Delsarte–Yudin bounds for 96 axes on ℝP¹¹ with the Yukawa repulsion exp(−1.5r)/r

N = 96 undirected axes in ℝ¹² act as classical particles. Two at an angle θ have the distance r = sin θ. The energy E sums exp(−1.5r)/r over all 4560 pairs, and E₀ is its minimum.

Bounds are rounded outwards (lower ones down, upper ones up). Gaps come from the printed bounds, and shares of the gap are rounded so that they add up.

Write exp(−1.5r)/r as f(t), with t = cos²θ. The zonal polynomials of ℝP¹¹ are P₁ = (12t − 1)/11, P₂ = (224t² − 84t + 3)/143, P₃ = (384t³ − 288t² + 48t − 1)/143, P₄ = (12672t⁴ − 14784t³ + 5040t² − 504t + 7)/2431, … By the addition theorem, each structure factor S_k = 1 + (1/48) Σ_pairs P_k(t) is a sum of squares. For h = Σ c_k P_k,
E = 4608 c₀ − 48 h(1) + Σ_pairs (f − h) + 48 Σ_(k≥1) c_k S_k,
so E₀ ≥ 4608 c₀ − 48 h(1) if h ≤ f and c₁, c₂, … ≥ 0.

Where should h touch f? The uniform moments are ⟨t^j⟩ = 1/12, 1/56, 5/896, … If S₁ to S_m vanished, a particle's 95 partners would have Σ t^j = 96⟨t^j⟩ − 1 = 7, 5/7, −13/28, … up to j = m. Rule m, the Gauss or Radau quadrature for these sums, puts w partners at each root t of a polynomial. As f's derivatives are nonnegative, its Hermite interpolant there is an h ≤ f. Each has c_k ≥ 0, and proves E₀ ≥ 48 Σ w f. The last column is the rule's own 1 + Σ w P_(m+1)(t), which no real configuration can make negative. All entries are calculated from the unrounded t and w.
m | polynomial | t (w) | f(t) | lower bound | S_(m+1)
1 | 95t − 7 | 0.074 (95) | 0.2453 | 1118.41 | −0.31
2 | t(49t − 5) | 0 (26.4), 0.102 (68.6) | 0.2231, 0.2547 | 1121.488 | 1.4
At m = 3, 336t² + 875t − 67 has a root outside (0, 1). Rule 2 has S₄ = 0.90, S₅ = 0.97, S₆ = 1.1, S₇ = 0.95, S₈ = 1.0, and nothing negative up to k = 14, so by duality those degrees add nothing.

For an explicit h of degree 2, round the nodes to 0, 0.1, 0.1 (doubled where h is tangent). Calculated unrounded and shown to 6 decimals, f's divided differences are
order 0: 0.22313, 0.254019, 0.254019
order 1: 0.308892, 0.341942
order 2: 0.330496
h = 0.22313 + 0.308892t + 0.330496t(t − 0.1)
= 0.22313 + 0.275843t + 0.330496t²
= 0.252019 + 0.366464 P₁ + 0.210986 P₂.
Here f − h = t(t − 0.1)² f⁽³⁾(ξ)/6 ≥ 0, h(1) = 0.829469 and E₀ ≥ 1121.48.

The best of 521 numerical descents has, numerically, 96 inequivalent sites, with t from 0 to 0.224. Its verified energy gives 1121.488 ≤ E₀ ≤ 1121.943. Random positions average 1156.34, so the correlation energy (the amount that the upper bound saves) is 34.40. Relative to the correlation energy, the gap is 10% at degree 1 and 1.3% at 2.

Of the remaining gap of 0.455, Σ (f − h) supplies 38.8% (all shares are uncertified, and from unrounded values). Here the trial's pairs are assigned to the relaxed optimum's nearest shell in t:
r | partners, relaxed | partners, trial | share of gap
0.948 | 68.6 | 60.79 | 27.0%
1.000 | 26.4 | 34.21 | 11.8%
The S_k supply 61.2%. Forbidding P_k at degree 2 adds the last column to the relative gap. A 0 means zero within the solvers' tolerance.
k | c_k | relaxed S_k | trial S_k | share of gap | loss
1 | 0.367 | 0 | 5.0×10⁻⁵ | 0.2% | 302%
2 | 0.212 | 0 | 0.027 | 61.0% | 8.9%

No slack term can exceed the gap, so a ground state has every r ≥ 0.45 (by interval bounds on the last f − h; the trial's least is 0.881) and S₁ ≤ 0.455/(48c₁) ≤ 0.026.